18 strictly correlated electrons in a super-Gaussian dot with a Gaussian core

In the continuous plane, 18 electrons have a density ρ that is the sum of a part ∝ exp(−r²), holding 1, and a part ∝ exp(−r³/125), holding 17. Pairs at distance d repel with w = 1/d. V is the least mean repulsion of any plan, a joint distribution of the 18 positions with density ρ.

Bounds on V and on integrals are rounded outwards (lower ones down, upper ones up), and percentages come from the printed numbers unless stated otherwise. The tangent's constant term is rounded down.

For a closed-form bound, project each position stereographically to a unit vector X in three dimensions, with r = 2.8 on the equator. Then 1/d = cc′/|X − X′| for c² = 5.6/(7.84 + r²). By its tangent in |X − X′|² near 1.45², 1/|X − X′| is at least 0.7064 + 0.328 X·X′. The pair sums are squares of Σc and ΣcX less self-terms, and a mean square is at least the squared mean. With ∫ρc ≥ 9.887, ∫ρc² ≤ 5.838 and |∫ρcX| ≥ 0.38, this gives V ≥ ½[0.7064(9.887² − 5.838) + 0.328(0.38² − 5.838)] ≥ 31.5.

Upper bounds. The mean number N(r) within r is 1, 2, … at r = 0.822, 1.27, 1.67, 2.03, 2.35, 2.65, 2.94, 3.21, 3.48, 3.74, 4.02, 4.30, 4.60, 4.94, 5.32, 5.79, 6.47. Cut ρ into 1800 thin annuli of equal weight, deal them into 100 equally likely configurations, optimize each one's angles and rotate it at random. Placing electrons at N(r) = t, 1 + t, 2 + t, … for 0 < t < 1 gives V ≤ 36.6367, the zigzag t, 2 − t, 2 + t, 4 − t, 4 + t, … gives 36.5776, and annealing the deal gives 36.5418 (7 s).

Lower bounds. Suppose w ≥ g = u(r) + u(r′) + Σ_{l≤L} K_l(r, r′) cos lθ at all radii and mutual angles θ, where each kernel K_l is positive semidefinite. Summed over all pairs and self-pairs, its term is a sum of squared multipole moments, which average at least those of ρ (zero for l > 0). So V ≥ 17∫ρu + ½∬ρρK₀ − ½Σ∫ρK_l(r, r). A semidefinite program finds g in 20 radial splines, and interval arithmetic checks it everywhere, lowering it slightly where needed. Gaps to the best plan are relative to its repulsion:
L | unknowns | V ≥ | gap | time | g at r = r′ = 3.5
0 | 210 | 25.1817 | 31% | 4 s | 0.143
1 | 420 | 32.0613 | 12% | 7 s | 0.202 + 0.088 cos θ
2 | 630 | 34.6250 | 5.2% | 7 s | 0.236 + 0.138 cos θ + 0.045 cos 2θ
3 | 840 | 35.7266 | 2.2% | 8 s | 0.259 + 0.173 cos θ + 0.072 cos 2θ + 0.025 cos 3θ
4 | 1050 | 36.2066 | 0.92% | 8 s | 0.276 + 0.199 cos θ + 0.094 cos 2θ + 0.042 cos 3θ + 0.014 cos 4θ
6 | 1470 | 36.4902 | 0.14% | 9 s | 0.294 + 0.230 cos θ + 0.119 cos 2θ + 0.063 cos 3θ + 0.031 cos 4θ + 0.013 cos 5θ + 0.004 cos 6θ
8 | 1890 | 36.5121 | 0.081% | 14 s | 0.299 + 0.237 cos θ + 0.126 cos 2θ + 0.068 cos 3θ + 0.035 cos 4θ + 0.016 cos 5θ + 0.007 cos 6θ + 0.002 cos 7θ
12 | 2730 | 36.5140 | 0.076% | 37 s | 0.298 + 0.237 cos θ + 0.125 cos 2θ + 0.068 cos 3θ + 0.035 cos 4θ + 0.016 cos 5θ + 0.006 cos 6θ + 0.002 cos 7θ
Terms of g under 0.0005 in size are left out.

So 36.5140 ≤ V ≤ 36.5418. What follows is uncertified. In the best plan, multipole fluctuations account for 2% of the unrounded gap (l = 0), 6% (l = 1), 4% (l = 2), 5% (l = 3), 5% (l = 4), 3% (l = 5) and 2% (l = 6). The rest is any other l, w − g on the plan's pairs, and discretization.

The bound's derivative approximates the Kantorovich potential v = δV/δρ; a trap −v would balance the repulsion. The last three columns are averages over the best plan, for an electron at r and for the count within r:
r | N(r) | ρ | v − v(7.7) | r² × outward force | distance to nearest neighbour | count's variance
0.34 | 0.20 | 0.52 | 3.99 | 0.03 | 1.6 | 0.2
0.62 | 0.61 | 0.46 | 3.90 | 0.15 | 1.5 | 0.2
1.5 | 2.57 | 0.27 | 3.42 | 1.35 | 1.7 | 0.4
2.1 | 4.21 | 0.23 | 3.05 | 2.84 | 1.9 | 0.5
2.7 | 6.16 | 0.21 | 2.66 | 4.77 | 2.0 | 0.3
3.2 | 7.97 | 0.18 | 2.33 | 6.80 | 2.2 | 0.5
3.7 | 9.83 | 0.16 | 1.99 | 9.33 | 2.3 | 0.3
4.2 | 11.65 | 0.13 | 1.66 | 11.63 | 2.4 | 0.7
4.8 | 13.60 | 0.099 | 1.28 | 13.97 | 2.6 | 0.7
5.6 | 15.63 | 0.059 | 0.829 | 16.01 | 3.0 | 0.4
6.9 | 17.40 | 0.017 | 0.264 | 17.34 | 3.7 | 0.3
7.7 | 17.80 | 0.0062 | 0 | 17.62 | 4.4 | 0.2

How closely the rounded series for g follow w at r = r′ = 3.5:
θ | w | L = 1 | L = 2 | L = 4 | L = 12
15° | 1.094 | 0.287 | 0.408 | 0.586 | 0.704
30° | 0.552 | 0.278 | 0.378 | 0.488 | 0.527
45° | 0.373 | 0.264 | 0.334 | 0.373 | 0.373
60° | 0.286 | 0.246 | 0.283 | 0.280 | 0.284
75° | 0.235 | 0.225 | 0.233 | 0.223 | 0.234
90° | 0.202 | 0.202 | 0.191 | 0.196 | 0.202
105° | 0.180 | 0.179 | 0.161 | 0.180 | 0.180
120° | 0.165 | 0.158 | 0.145 | 0.165 | 0.165
150° | 0.148 | 0.126 | 0.139 | 0.144 | 0.147
180° | 0.143 | 0.114 | 0.143 | 0.143 | 0.141

Each program's dual is a relaxed pair distribution. In any plan 18 + 2⟨Σ_{i<j} cos lθ⟩ is a mean square, but these distributions need to keep it nonnegative only for l ≤ L:
l | L = 1 | L = 2 | L = 4 | L = 12 | plan
1 | 0.1 | 0.3 | 0.1 | 0.1 | 0.1
2 | −279 | 0.4 | 1.1 | 0.5 | 0.5
3 | 67 | −263 | 1.8 | 4 | 3
4 | 297 | 79 | 5 | 2.2 | 2.4
5 | −58 | 41 | −202 | 4 | 5
6 | −232 | 260 | 103 | 21 | 20